Lehmann's and Ritz's bounds from two functions for a three-term power-law potential in three dimensions

(a) A particle in three dimensions has H = −∇² + V with V = r²/20 + r/2 − 6/r (ħ²/2m = 1). E₀ < E₁ < … are its levels among radial states. Enclose E₀ and E₁ with 2 × 2 matrices.
(b) As in (a), with V = r²/20 + r − 6/r.

Bounds, including those on roots, are rounded outwards (lower ones down, upper ones up). Percentage gaps come from the rounded numbers as printed.

(a) Here ∇²ψ = ψ″ + 2ψ′/r, with weight r².

The Coulomb potential V₀ = −8/r has levels eₙ = −16/(n + 1)². Since
  r(V − V₀ − 13/6) = r³/20 + r²/2 − 13r/6 + 2 = (r − 5/3)²(r/20 + 23/48) + (3/16)(r − 17/9)² ≥ 0
min–max gives E₂ ≥ −16/9 + 13/6 = 7/18 > 1/3.

Put K = H − 1/3, and take χ₁ = φ = e^(−3r/2) and χ₂ = rφ. Then Kχ₁ = (r²/20 + r/2 − 31/12 − 3/r)φ and Kχ₂ = (r³/20 + r²/2 − 31r/12 − 2/r)φ. Averaging over the normalized φ², ⟨rⁿ⁺¹⟩/⟨rⁿ⟩ = (n + 3)/3, so ⟨1/r²⟩ = 9/2, ⟨1/r⟩ = 3/2, ⟨r⟩ = 1, ⟨r²⟩ = 4/3, ⟨r³⟩ = 20/9, ⟨r⁴⟩ = 40/9, ⟨r⁵⟩ = 280/27 and ⟨r⁶⟩ = 2240/81. Then
  A₁₁ = (χ₁, Kχ₁) = ⟨r²/20 + r/2 − 31/12 − 3/r⟩ = 1/15 + 1/2 − 31/12 − 9/2 = −391/60
  A₁₂ = (χ₁, Kχ₂) = ⟨r³/20 + r²/2 − 31r/12 − 2/r⟩ = 1/9 + 2/3 − 31/12 − 3 = −173/36
  A₂₂ = (χ₂, Kχ₂) = ⟨r⁴/20 + r³/2 − 31r²/12 − 2⟩ = 2/9 + 10/9 − 31/9 − 2 = −37/9
  B₁₁ = (Kχ₁, Kχ₁) = ⟨r⁴/400 + r³/20 − r²/120 − 173r/60 + 529/144 + 31/(2r) + 9/r²⟩ = 1/90 + 1/9 − 1/90 − 173/60 + 529/144 + 93/4 + 81/2 = 46549/720
  B₁₂ = (Kχ₁, Kχ₂) = ⟨r⁵/400 + r⁴/20 − r³/120 − 41r²/15 + 3653r/720 + 27/4 + 31/(6r) + 6/r²⟩ = 7/270 + 2/9 − 1/54 − 164/45 + 3653/720 + 27/4 + 31/4 + 27 = 93223/2160
  B₂₂ = (Kχ₂, Kχ₂) = ⟨r⁶/400 + r⁵/20 − r⁴/120 − 31r³/12 + 4661r²/720 − 2r + 31/3 + 4/r²⟩ = 28/405 + 14/27 − 1/27 − 155/27 + 4661/540 − 2 + 31/3 + 18 = 9647/324
and the overlaps are S = [[1, 1], [1, 4/3]]. A is negative definite, with determinant 23959/6480.

Write E = 1/3 − s. Ritz's det(A + sS) = 0 is 2160s² − 20664s + 23959 = 0, with roots of at least 8.216 and 1.349. Lehmann's det(B + sA) = 0 is 5750160s² − 70010120s + 96878777 = 0, with roots of at most 10.584 and 1.592. The latter is Ritz's method for 1/K on the vectors Kχ, and gives lower bounds on E₀ and E₁, since K has no third negative level.

So −10.251 ≤ E₀ ≤ −7.882 and −1.259 ≤ E₁ ≤ −1.015, gaps of 31% and 3.2% of the numerical spacing. The uncertified numerical values are −8.7362 and −1.1545.

(b) The Coulomb potential V₀ = −10/r has levels eₙ = −25/(n + 1)². Since
  r(V − V₀ − 25/6) = r³/20 + r² − 25r/6 + 4 = (r − 2)²(r/20 + 1/5) + (r − 107/60)² + 71/3600 ≥ 0
min–max gives E₂ ≥ −25/9 + 25/6 = 25/18 > 4/3.

Put K = H − 4/3, and take χ₁ = φ = e^(−3r/2) and χ₂ = rφ. Then Kχ₁ = (r²/20 + r − 43/12 − 3/r)φ and Kχ₂ = (r³/20 + r² − 43r/12 − 2/r)φ. Averaging over the normalized φ², ⟨rⁿ⁺¹⟩/⟨rⁿ⟩ = (n + 3)/3, so ⟨1/r²⟩ = 9/2, ⟨1/r⟩ = 3/2, ⟨r⟩ = 1, ⟨r²⟩ = 4/3, ⟨r³⟩ = 20/9, ⟨r⁴⟩ = 40/9, ⟨r⁵⟩ = 280/27 and ⟨r⁶⟩ = 2240/81. Then
  A₁₁ = (χ₁, Kχ₁) = ⟨r²/20 + r − 43/12 − 3/r⟩ = 1/15 + 1 − 43/12 − 9/2 = −421/60
  A₁₂ = (χ₁, Kχ₂) = ⟨r³/20 + r² − 43r/12 − 2/r⟩ = 1/9 + 4/3 − 43/12 − 3 = −185/36
  A₂₂ = (χ₂, Kχ₂) = ⟨r⁴/20 + r³ − 43r²/12 − 2⟩ = 2/9 + 20/9 − 43/9 − 2 = −13/3
  B₁₁ = (Kχ₁, Kχ₁) = ⟨r⁴/400 + r³/10 + 77r²/120 − 112r/15 + 985/144 + 43/(2r) + 9/r²⟩ = 1/90 + 2/9 + 77/90 − 112/15 + 985/144 + 129/4 + 81/2 = 5857/80
  B₁₂ = (Kχ₁, Kχ₂) = ⟨r⁵/400 + r⁴/10 + 77r³/120 − 439r²/60 + 7013r/720 + 35/4 + 43/(6r) + 6/r²⟩ = 7/270 + 4/9 + 77/54 − 439/45 + 7013/720 + 35/4 + 43/4 + 27 = 104503/2160
  B₂₂ = (Kχ₂, Kχ₂) = ⟨r⁶/400 + r⁵/10 + 77r⁴/120 − 43r³/6 + 9101r²/720 − 4r + 43/3 + 4/r²⟩ = 28/405 + 28/27 + 77/27 − 430/27 + 9101/540 − 4 + 43/3 + 18 = 10763/324
and the overlaps are S = [[1, 1], [1, 4/3]]. A is negative definite, with determinant 25903/6480.

Write E = 4/3 − s. Ritz's det(A + sS) = 0 is 2160s² − 22104s + 25903 = 0, with roots of at least 8.88 and 1.34. Lehmann's det(B + sA) = 0 is 18650160s² − 247707960s + 426123371 = 0, with roots of at most 11.26 and 2.04.

So −9.93 ≤ E₀ ≤ −7.54 and −0.71 ≤ E₁ ≤ −0.006, gaps of 29% and 8.6% of the numerical spacing. The uncertified numerical values are −8.493 and −0.345.